Ground state of 4 logarithmic charges on the interval (0, 1) beside 2 fixed charges

4 classical unit charges move on the interval (0, 1), with the pair energy −ln|x − x′|. Each also has the energy U(x) = −(1/2) ln|x| − (1/2) ln|x − 1|, from a charge 1/2 fixed at 0 and a charge 1/2 fixed at 1. Find the lowest energy E₀, and how close small clusters come to it from below.

Bounds are rounded outwards (lower ones down, upper ones up). Gaps come from the printed bounds.

With the order fixed, every term is convex, so the energy lies above its tangent plane and a stationary point is that sector's minimum. Following Stieltjes, let y = Π(x − x_i). The force on x_i from the other mobile charges is y″/(2y′), and must equal U′ = −(1/2)/x − (1/2)/(x − 1). So (x² − x)y″ + (2x − 1)y′ vanishes at all 4 zeros of y, and is a multiple of y. The leading power fixes the factor as 20.

The operator acts as x ↦ 2x − 1, x² ↦ 6x² − 4x, x³ ↦ 12x³ − 9x², x⁴ ↦ 20x⁴ − 16x³. Matching powers from the top, each coefficient is the one before times −2, −9/14, −2/9, −1/20, so y is proportional to the shifted Jacobi polynomial 70x⁴ − 140x³ + 90x² − 20x + 1, with zeros at 0.069, 0.33, 0.67, 0.931.

The energy needs only symmetric functions. The discriminant Π(x_i − x_j)² is 2²·3³·5⁻³·7⁻⁵, while |y(0)| = 2⁻¹·5⁻¹·7⁻¹ and |y(1)| = 2⁻¹·5⁻¹·7⁻¹. So
E₀ = −1.5 ln 3 + 2.5 ln 5 + 3.5 ln 7,
which lies between 9.186361 and 9.186362.

Cluster bounds, for comparison. Averaging over all subsets of m charges, E is 12/(m(m − 1)) times the mean energy of a subset in the weaker field tU, with t = (m − 1)/3. The same equation gives a subset's minimum. The last column is the gap per pair, relative to the unit coupling.
m | t | polynomial | best positions | minimum | factor | lower bound | gap
2 | 1/3 | 10x² − 10x + 1 | 0.113, 0.887 | 1.02294 | 6 | 6.137 | 51%
3 | 2/3 | 26x³ − 39x² + 15x − 1 | 0.084, 0.5, 0.916 | 4.10995 | 2 | 8.219 | 16%